The π–π dispersion coefficient between [4]radialene and isobenzofuran

[4]Radialene, C₈H₈, is the planar ring C(CH₂)–C(CH₂)–C(CH₂)–C(CH₂), numbered 1 to 4 in that order, with C5 on C1, C6 on C2, C7 on C3 and C8 on C4. The ring atoms lie on a circle in the yz plane, with z pointing from its centre to C1 and numbers increasing from +z towards +y, and outside bonds are radial (120° angles within substituents). Its bonds, and their symmetric copies, are C1–C2 = 1.50, C1–C5 = 1.34 and C–H = 1.09 Å. It is described by 8 π electrons (48 more are frozen) in 8 orbitals: π₁² π₂² π₃² π₄² of Hartree–Fock (RHF) in cc-pVDZ, and the 4 virtual π combinations closest to the STO-3G space.

Isobenzofuran, C₈H₆O, has the SMILES c1ccc2cocc2c1, whose order numbers its heavy atoms. It is held planar, with these (y, z) in Å and their images under y → −y: C1 (0.72, −1.87), C3 (−1.44, −0.70), C4 (−0.73, 0.54), C5 (−1.10, 1.86), O6 (0, 2.65). Hydrogens lie on the outer bisectors, with C–H = 1.09 Å. It is described by 10 π electrons (52 more are frozen) in 9 orbitals: π₁² π₂² π₃² π₄² π₅² of Hartree–Fock (RHF) in 6-31G, and the 4 virtual π combinations closest to the STO-3G space.

Each is in the lowest totally symmetric singlet state of its Coulomb Hamiltonian, whose rounded integrals define a finite-basis problem. Let s and ω be the squared transition dipoles along an axis i and the excitation energies of [4]radialene, s′ and ω′ those of isobenzofuran along j, and X_ij = Σss′/(ω + ω′). Bound the dispersion energy −C₆/R⁶ in atomic units from moments of the two spectra. Bounds are rounded outwards. Widths are taken from the printed bounds; other table entries, intermediate steps and diagnostics use unrounded values.

As exceptions, the intervals for C₆, the geometric mean and Tang's rule come from other printed intervals. So does any percentage after “at least”, which is rounded down.

In each energy, 1/(ω + ω′) has derivatives of alternating sign. So Gauss's rule from k Lanczos steps (a₁ is the mean ω, b₁ its spread) bounds X from below, and Radau's, with one more line at the gap Δ, from above. The ground states and gaps come from untimed diagonalizations, and are then verified. Each row gives a spectrum's main excitation, its moments, and both rules as strengths at energies (π orbitals give no dipole along x):
spectrum | largest part | Δ | Σs | a₁ | b₁ | Radau, k = 1 | a₂ | Gauss, k = 2
[4]radialene, y/z | 48% π₃ → π₅ | 0.306 | 5.663 | 0.4142 | 0.0552 | 1.171 at 0.3060, 4.492 at 0.4424 | 0.8018 | 5.555 at 0.4064, 0.108 at 0.8095
isobenzofuran, z | 44% π₄ → π₆ | 0.234 | 8.695 | 0.4058 | 0.0775 | 1.471 at 0.2340, 7.224 at 0.4407 | 0.7630 | 8.336 at 0.3897, 0.359 at 0.7791
isobenzofuran, y | 39% π₅ → π₆ | 0.279 | 4.919 | 0.4260 | 0.118 | 1.936 at 0.2790, 2.983 at 0.5214 | 0.5800 | 3.800 at 0.3617, 1.118 at 0.6442

The gaps alone give X_zz ≤ 5.663×8.695/(0.306 + 0.234) ≈ 91.2, and the means give X_zz ≥ 5.663×8.695/(0.4142 + 0.4058) ≈ 60.0. The two-line Radau spectra give X_zz ≤ 1.171×1.471/0.5400 + 1.171×7.224/0.7467 + 4.492×1.471/0.6764 + 4.492×7.224/0.8831 ≈ 61.1, and the Gauss ones X_zz ≥ 5.555×8.336/0.7961 + 5.555×0.359/1.1855 + 0.108×8.336/1.1992 + 0.108×0.359/1.5886 ≈ 60.6. Averaged over orientations, C₆ = ⅔(2X_zz + 2X_zy).
k | Lanczos ms | X_zz | X_zy | C₆ | width/middle
1 | 13 | [60.05, 61.04] | [33.15, 34.06] | [124.2, 126.8] | 2.1%
2 | 26 | [60.620, 60.676] | [33.826, 33.899] | [125.92, 126.10] | 0.14%
3 | 42 | [60.6539, 60.6593] | [33.8836, 33.8899] | [126.050, 126.066] | 0.013%

From k = 2, taking only [4]radialene to k = 3 closes 23% of the unrounded width, and taking only isobenzofuran there closes 68%.

At a fixed orientation, the pair of axes along the separation (listed first) counts four times and each transverse pair once. For example:
axes of [4]radialene | parallel axes of isobenzofuran | C₆ | k = 3
x, y, z | x, y, z | X_zy + X_zz | [94.537, 94.550]
x, y, z | z, x, y | X_zy | [33.8836, 33.8899]
x, y, z | y, x, z | X_zz | [60.6539, 60.6593]
z, x, y | z, x, y | X_zy + 4X_zz | [276.499, 276.528]
z, x, y | y, x, z | 4X_zy + X_zz | [196.188, 196.219]

With up to 14 steps, the like pairs' coefficients are C in [103.92, 103.93] ([4]radialene) and C′ in [152.96, 152.97] (isobenzofuran). Their geometric mean, [126.07, 126.09], is an upper bound by Cauchy–Schwarz, and is at least 0.0031% too high. With the mean polarizabilities α in [18.440, 18.441] and α′ in [22.908, 22.909], Tang's rule 2CC′/(Cα′/α + C′α/α′) gives [126.04, 126.06], which overlaps the enclosure.